Contact forces on a line: energy bounds for ABCD with masses 2 : 6 : 3 : 1

Particles on a continuous line, at zero total momentum, have H = Σpᵢ²/2mᵢ − Σgᵢⱼ δ(xᵢ − xⱼ), with ħ = 1, masses m_A = 2, m_B = 6, m_C = 3 and m_D = 1, and couplings g_AB = 3, g_AC = 1, g_AD = 3, g_BC = 4, g_BD = −1 and g_CD = 1. Bound the bottom E of the spectrum of ABCD, and test its stability.

Bounds given as decimals are rounded outwards (lower ones down, upper ones up), and decimal values of ε down. Percentages come from the printed numbers.

Pairs. If the kinetic energy is shared out as Σaᵢⱼpᵢⱼ², with pᵢⱼ conjugate to xᵢ − xⱼ, each attractive pair contributes at least −g²/4a. With μ the reduced mass, the naive a = 1/(6μ) drops the pairs' overall motion, and Hall and Post's a = (mᵢ + mⱼ)/(2μΣm) does not. Their optimized version also mixes spectators' momenta into each pᵢⱼ (particles are numbered alphabetically). Percentages are gaps to the best upper bound, relative to its size.
The attractive pairs AB, AC, AD, BC and CD get a = (1/9, 5/36, 1/4, 1/12, 2/9) and E ≥ −81/4 − 9/5 − 9 − 48 − 9/8 = −3207/40 (167%), or a = (2/9, 25/144, 3/16, 3/16, 2/9) and E ≥ −81/8 − 36/25 − 12 − 64/3 − 9/8 ≥ −46.03 (53%). With p₁₂ = (p₁ − p₂)/2 − (14/39)p₃ − (23/234)p₄, p₁₃ = (p₁ − p₃)/2 − (10/47)p₂ − (1/47)p₄, p₁₄ = (p₁ − p₄)/2 + (47/134)p₂ + (23/67)p₃, p₂₃ = (p₂ − p₃)/2 + (4/19)p₁ + (17/114)p₄ and p₃₄ = (p₃ − p₄)/2 + (164/463)p₁ + (389/926)p₂, the shares can be a = (0.2534, 0.09440, 0.5137, 0.2361, 0.1625), rounded down, and E ≥ −34.39 (14%).

Orderings. Cut space into the orderings of the particles, and split each contact's g into shares y and y′ for the two orderings that meet there. In one ordering, give the particles numbers u that step up by y from left to right. Completing the squares |∂ᵢΨ + 2mᵢuᵢΨ|², with Σmu shifted to 0, absorbs those shares and leaves the energy ε = −2[Σmu² − (Σmu)²/Σm], so E ≥ min ε. One choice is y = g/2. Another is Barta's, 2mᵢuᵢ = −∂ᵢ ln ψ for ψ = exp(−Σκᵢⱼ|xᵢ − xⱼ|) with κ = μg, and then ε is ψ's local energy. Mirror images are counted together.
Here κ = 9/2 (AB), 6/5 (AC), 2 (AD), 8 (BC), −6/7 (BD) and 3/4 (CD).
ordering | ε for y = g/2 | 2mu from ψ | its ε
ABCD | −971/24 | −77/10, −37/14, 169/20, 53/28 | −29.10
ABDC | −179/24 | −77/10, −37/14, 11/28, 199/20 | −1791/56
ACBD | −659/24 | −77/10, −151/20, 187/14, 53/28 | −2295/56
ACDB | −35/24 | −77/10, −151/20, 101/28, 163/14 | −337/8
ADBC | −201/8 | −77/10, 59/28, −61/14, 199/20 | −281/8
ADCB | −441/8 | −77/10, 59/28, −121/20, 163/14 | −34.44
BACD | −563/24 | −163/14, 13/10, 169/20, 53/28 | −1423/56
BADC | −441/8 | −163/14, 13/10, 11/28, 199/20 | −28.30
BCAD | −87/2 | −163/14, 121/20, 37/10, 53/28 | −22.62
BDAC | −12 | −163/14, −101/28, 53/10, 199/20 | −1653/40
CABD | −443/24 | −199/20, −53/10, 187/14, 53/28 | −40.19
CBAD | −51 | −199/20, 61/14, 37/10, 53/28 | −23.30
Halving is limited by ADCB, where u = (0, 3/2, 2, 4) and E ≥ −2[441/4 − (63/2)²/12] = −441/8 (83%). Barta's choice is limited by ACDB, and gives E ≥ −337/8 (40%).

Best shares. Maximizing min ε, with y + y′ ≥ g at each contact, is a convex problem, whose solution is rounded here. The last column compares its multipliers with the orderings' probabilities in the best one-term trial state, each rounded so that they add up to 1.
ordering | y | ε | probability
ABCD | 1.37, 1.91, −0.47 | −30.28 | 0.162 / 0.152
ABDC | 1.67, 0.35, 1.47 | −30.26 | 0.036 / 0.036
ACBD | 0.46, 2.09, −0.1 | −30.32 | 0.140 / 0.119
ACDB | 0.56, 2.75, −0.9 | −30.45 | 0.025 / 0.024
ADBC | 2.65, −1.35, 1.99 | −30.46 | 0.074 / 0.061
ADCB | 2.4, −1.75, 2.01 | −30.22 | 0.061 / 0.051
BACD | 1.63, 0.86, −0.13 | −30.41 | 0.086 / 0.092
BADC | 1.33, 0.24, 1.13 | −30.41 | 0.022 / 0.022
BCAD | 2.05, 0.14, 0.6 | −30.40 | 0.123 / 0.154
BDAC | −0.96, 2.76, 0.44 | −30.31 | 0.019 / 0.017
CABD | 0.54, 1.94, −0.04 | −30.46 | 0.097 / 0.087
CBAD | 1.95, 1.06, 0.35 | −30.39 | 0.155 / 0.185
So E ≥ −30.46, and with six decimals in y, E ≥ −30.36 (1.0%, 0.1 s).

Upper bounds. The state exp(−Σ c × gap between neighbours) is continuous if each rate c depends only on the two groups that the gap separates, and an ordering then has weight Π1/c, as does its mirror image.
Barta's ψ has c = 77/10 (A|BCD), 163/14 (B|ACD), 199/20 (C|ABD), 53/28 (D|ABC), 362/35 (AB|CD), 61/4 (AC|BD) and 783/140 (AD|BC), and the weighted mean of its unrounded ε gives E ≤ −29.37. Rates (7.3, 12, 10, 2.4, 11, 14, 6.6) give −29.82, and a sum of six such terms gives −30.05 (5.2 s).

Result. The same method bounds the fragments, whose energies are the break-up thresholds. For the whole cluster, −30.36 ≤ E ≤ −30.05. The thresholds obey E(ABC) ≥ −26.60, E(BC) + E(AD) ≥ −19.00, E(BCD) ≥ −16.01 and E(ABD) ≥ −9.17, and the rest are no lower than the last, so ABCD is stable by at least 3.4.